When do the charges 2 and −5 bind the state (2,0,1)?

An electron in ℝ³ has H = −½Δ − 2/r_A + 5/r_B in atomic units, with A and B fixed R apart. In ξ = (r_A+r_B)/R and η = (r_B−r_A)/R, that state has axial angular momentum m = 1, 2 nodes in ξ and no node in η. We enclose the critical distance R* beyond which its energy E is negative.

Bounds are rounded outwards (lower ones down, upper ones up). Gaps and percentages come from the printed bounds, and the last table's shares are rounded down.

Far apart it is A's n = 4 parabolic state with n₁ = 2 and n₂ = 0, and E ≈ −1/8 + 5/R − 30/R², whose first two terms cancel at R = 40. By scaling, a level once bound stays so as R grows. At zero energy, 2r_Ar_B·H splits into X = −∂(ξ²−1)∂ + 1/(ξ²−1) + 3Rξ and Y = −∂(1−η²)∂ + 1/(1−η²) − 7Rη. The state is bound exactly when X's third eigenvalue α and Y's lowest β have α + β < 0.
Put κ² = 6R and x = κ(ξ−1). Expand in Laguerre functions, f = √x e^(−x/2) Σ cₖLₖ⁽¹⁾(x), whose squared norms go as the binomials C(k+1,1). X is the diagonal κ(2k+2) + κ²/2 + ¼, plus D†D with D = x d/dx + ½, minus 0.5κ/(x+2κ). D†D is a sum of squares, Σ ¼C(k+1,1)[k·cₖ₋₁ − (k+2)cₖ₊₁]². The last term is −1/4 plus more squares, since f²x/(x+2κ) is the minimum of (f−d)² + xd²/(2κ) over a second series d with coefficients dₖ. On series Σ (2l+1)uₗPₗ⁽¹⁾(η) of associated Legendre functions, Y has the form Σ C(l+1,2)[(2l+1)(l²+l−7R)uₗ² + 7R(l+2)(uₗ−uₗ₊₁)²]. Dropping squares lowers every eigenvalue, setting coefficients to zero raises it, and the negative pivots of Gaussian elimination count a form's negative eigenvalues. Forms are shown rounded, but their pivots come from the exact ones.

Take κ = 13.2, so R = 29.04, and drop the squares that reach k ≥ 4 or l ≥ 9. X − 166 leaves a tail ≥ 53.1 and
−52.48c₀² − 52.16c₁² + 0.96c₂² + 106.9c₃² + 0.25(2c₁)² + 0.5(c₀ − 3c₂)² + 0.75(2c₁ − 4c₃)² + 0.25(c₀ − d₀)² + 0.5(c₁ − d₁)² + 0.75(c₂ − d₂)² + (c₃ − d₃)² + 0.01894(d₀ − d₁)² + 0.05682(d₁ − d₂)² + 0.1136(d₂ − d₃)²,
with the pivots 0.269 (d₀), −52.0 (c₀), 0.574 (d₁), −48.1 (c₁), 0.915 (d₂), 5.64 (c₂), 1.10 (d₃), 120 (c₃), so α ≥ 166. Y + 166 leaves a tail ≥ 52.7 and this matrix:
l | diagonal | to l+1 | pivot
1 | 504 | −609.8 | 504
2 | 2580 | −2439 | 1842
3 | 7476 | −6098 | 4246
4 | 16740 | −12197 | 7980
5 | 32340 | −21344 | 13699
6 | 56784 | −34151 | 23528
7 | 93240 | −51227 | 43669
8 | 72475 | – | 12384
With no negative pivot, β ≥ −166, so R* ≥ 29.04.

Take κ = 14.5, so R = 841/24, and zero the coefficients with k ≥ 4 or l ≥ 9. X − 200 leaves the form
−65.88c₀² − 73.75c₁² − 23.63c₂² + 84.5c₃² + 0.25(2c₁)² + 0.5(c₀ − 3c₂)² + 0.75(2c₁ − 4c₃)² + (3c₂)² + 1.25(4c₃)² + 0.25(c₀ − d₀)² + 0.5(c₁ − d₁)² + 0.75(c₂ − d₂)² + (c₃ − d₃)² + 0.01724(d₀ − d₁)² + 0.05172(d₁ − d₂)² + 0.1034(d₂ − d₃)² + 0.1724d₃²,
with the pivots 0.267 (d₀), −65.4 (c₀), 0.568 (d₁), −69.7 (c₁), 0.900 (d₂), −9.97 (c₂), 1.26 (d₃), 117 (c₃), so α < 200. Y + 200 leaves this matrix:
l | diagonal | to l+1 | pivot
1 | 606 | −735.9 | 606
2 | 3090 | −2944 | 2196
3 | 8904 | −7359 | 4959
4 | 19800 | −14718 | 8881
5 | 37950 | −25756 | 13560
6 | 66066 | −41209 | 17146
7 | 107520 | −61814 | 8479
8 | 166464 | – | −284173
With one negative pivot, β < −200, so R* < 841/24.

With R tuned, longer cuts close in on R*:
Laguerre terms | Legendre terms | R* ≥ | R* < | gap/R* | time
4 | 2 | 16 | 12815 | 39224% | 20 ms
4 | 5 | 23.8 | 39.1 | 47% | 20 ms
4 | 8 | 30.4 | 33.0 | 8.0% | 20 ms
6 | 11 | 32.608 | 32.634 | 0.080% | 30 ms
9 | 14 | 32.630116 | 32.630132 | 4.9×10⁻⁵% | 40 ms
The estimate 40 was 23% too large.

Past 32.6, separation at E < 0 encloses the energy:
R | E | share of −1/8, at least | large-R series
36 | [−0.0138, −0.00921] | 7.3% | −0.00926
42 | [−0.0229, −0.0228] | 18% | −0.0230
52 | [−0.0399, −0.0398] | 31% | −0.0399
65 | [−0.0551, −0.0550] | 44% | −0.0552
98 | [−0.0771, −0.0770] | 61% | −0.0771
160 | [−0.0950, −0.0949] | 75% | −0.0949